Replacing the long-range repulsion in a C₉H₉ radical with one square by a short-range lower bound

The molecule is C₉H₉, with the SMILES [CH2]C(=C)C1=CC(=C)C1=C. Its nine carbons, numbered in that order, have one π orbital each, and the nine bonds are 1–2–3, 4–5–6–7, 8–9, 2–4, 4–8 and 6–8. The Hamiltonian is H = −t Σ hᵢⱼ + U Σ nᵢ↑nᵢ↓ + Σ Vᵢⱼ(nᵢ − 1)(nⱼ − 1), where hᵢⱼ = Σσ (c†ᵢσ cⱼσ + h.c.) hops along a bond. Here t = 2.4 eV and U = 11.26 eV. The geometry is idealized as flat, with bonds of 1.4 Å, regular rings, radial bonds from the rings and 120° angles in the chains; 1–2–4–5 is trans. The last sum has each pair of atoms once. At r Å apart, Vᵢⱼ is Ohno's form U/√(1 + (Ur/14.4)²) rounded to 0.01 eV, which at the shortest distances gives 7.59 eV at 1.40 Å, 6.11 eV at 1.98 Å and 5.25 eV at 2.425 Å.

E₀ is the lowest energy of this finite Pariser–Parr–Pople model with nine π electrons. How much of the repulsion can a short-range model keep, while staying below it as an operator?

Bounds are rounded outwards (lower ones down, upper ones up), and the uniform repulsion W is rounded down. Errors come from the printed numbers.

Up to one-body terms the repulsion is ½Σᵢⱼ Vᵢⱼnᵢnⱼ, with Vᵢᵢ = U. Some of its rows are:
atom 1: 11.26, 7.59, 5.25, 5.25, 3.60, 3.24, 2.50, 4.30, 4.06
atom 2: 7.59, 11.26, 7.59, 7.59, 4.99, 3.98, 2.91, 4.99, 3.98
atom 3: 5.25, 7.59, 11.26, 5.25, 4.30, 3.24, 2.50, 3.60, 2.93
atom 4: 5.25, 7.59, 5.25, 11.26, 7.59, 6.11, 3.98, 7.59, 4.99
atom 5: 3.60, 4.99, 4.30, 7.59, 11.26, 7.59, 4.99, 6.11, 3.98
atom 6: 3.24, 3.98, 3.24, 6.11, 7.59, 11.26, 7.59, 7.59, 4.99
atom 7: 2.50, 2.91, 2.50, 3.98, 4.99, 7.59, 11.26, 4.99, 3.98
atom 8: 4.30, 4.99, 3.60, 7.59, 6.11, 7.59, 4.99, 11.26, 7.59

Put xᵢ = nᵢ − 1, so that Σxᵢ = 0; all eigenvalues below are on such neutral vectors. If V − W is positive semidefinite on them, dropping ½x·(V − W)x can only lower the energy. This is Onsager's argument, and it leaves the repulsion W and a one-body potential. The simpler model's ground state, tried in the full H, also gives an upper bound. A uniform on-site W can be as large as V's least eigenvalue, 1.666 eV, whose charge pattern is (0.10, −0.36, 0.12, 0.52, −0.33, 0.41, −0.13, −0.50, 0.17). With W = 1.66 eV, the dropped term's mean in H's numerical ground state is spread over V's eigenvectors as follows.

eigenvalue v | ⟨x²⟩ along it | ½(v − 1.66)⟨x²⟩
1.666 | 0.6506 | 0.002
2.320 | 0.5815 | 0.192
3.368 | 0.5044 | 0.431
3.937 | 0.4825 | 0.549
5.707 | 0.2513 | 0.509
7.755 | 0.2293 | 0.699
9.138 | 0.1513 | 0.566
15.455 | 0.0551 | 0.380

A small semidefinite program then chooses, for each of three ranges, a W that is positive semidefinite on neutral vectors and makes that mean nearly least, and V − W ⪰ 0 is checked exactly after rounding. The table has each entry where some W isn't 0.

atom or pair | V | W on-site | W up to one bond | W up to two bonds
1 | 11.26 | 5.46 | 5.47 | 8.15
2 | 11.26 | 0.54 | 4.73 | 5.89
3 | 11.26 | 4.88 | 5.51 | 6.71
4 | 11.26 | 1.42 | 3.12 | 5.07
5 | 11.26 | 3.15 | 4.31 | 6.83
6 | 11.26 | −0.02 | 3.61 | 7.83
7 | 11.26 | 5.44 | 5.33 | 8.78
8 | 11.26 | 0.95 | 3.96 | 5.08
9 | 11.26 | 4.34 | 6.38 | 4.70
1–2 | 7.59 | 0 | 1.82 | 3.67
2–3 | 7.59 | 0 | 1.71 | 2.93
2–4 | 7.59 | 0 | 1.22 | 2.01
4–5 | 7.59 | 0 | 0.79 | 2.34
4–8 | 7.59 | 0 | 0.62 | 1.99
5–6 | 7.59 | 0 | 0.95 | 3.88
6–7 | 7.59 | 0 | 1.26 | 4.86
6–8 | 7.59 | 0 | 0.93 | 3.04
8–9 | 7.59 | 0 | 2.01 | 1.33
1–3 | 5.25 | 0 | 0 | 2.07
1–4 | 5.25 | 0 | 0 | 0.66
2–5 | 4.99 | 0 | 0 | 0.24
2–8 | 4.99 | 0 | 0 | 0.46
3–4 | 5.25 | 0 | 0 | 0.25
4–6 | 6.11 | 0 | 0 | 1.39
4–9 | 4.99 | 0 | 0 | −0.27
5–7 | 4.99 | 0 | 0 | 2.03
5–8 | 6.11 | 0 | 0 | 1.68
6–9 | 4.99 | 0 | 0 | 0.64
7–8 | 4.99 | 0 | 0 | 0.94

Each interacting model's energy is certified by Barta's inequality in Lieb's cone of spin-reflection-positive states, in about 0.2 s. The best determinant found gives −16.496 eV, which is 1.253 eV above the last row's upper bound. Errors are measured from that bound, as shares of this correlation energy.

W | largest eigenvalue of V − W | dropped term's mean in H's state | Σ⟨nᵢ↑nᵢ↓⟩ in the simpler model | E₀ ≥ | E₀ ≤ | lower bound's error
none (Hartree) | 15.46 | 5.739 | 2.12 | −25.054 | −15.843 | 583%
uniform on-site | 13.80 | 3.328 | 1.85 | −21.755 | −16.866 | 320%
on-site | 12.77 | 2.049 | 1.62 | −20.134 | −17.322 | 190%
up to one bond | 8.39 | 0.953 | 1.56 | −18.794 | −17.643 | 83%
up to two bonds | 4.22 | 0.373 | 1.49 | −18.143 | −17.727 | 31%
all of V | 0.00 | 0.000 | 1.45 | −17.750 | −17.749 | –

Cutting V off in the fluctuations x, while keeping the one-body potential, isn't safe. Taking U alone or U and the bonds' Vᵢⱼ as W leaves least eigenvalues of −9.59 and −9.63 eV in V − W, and gives energies of about −10.385 and −23.626 eV, the first of which is above E₀.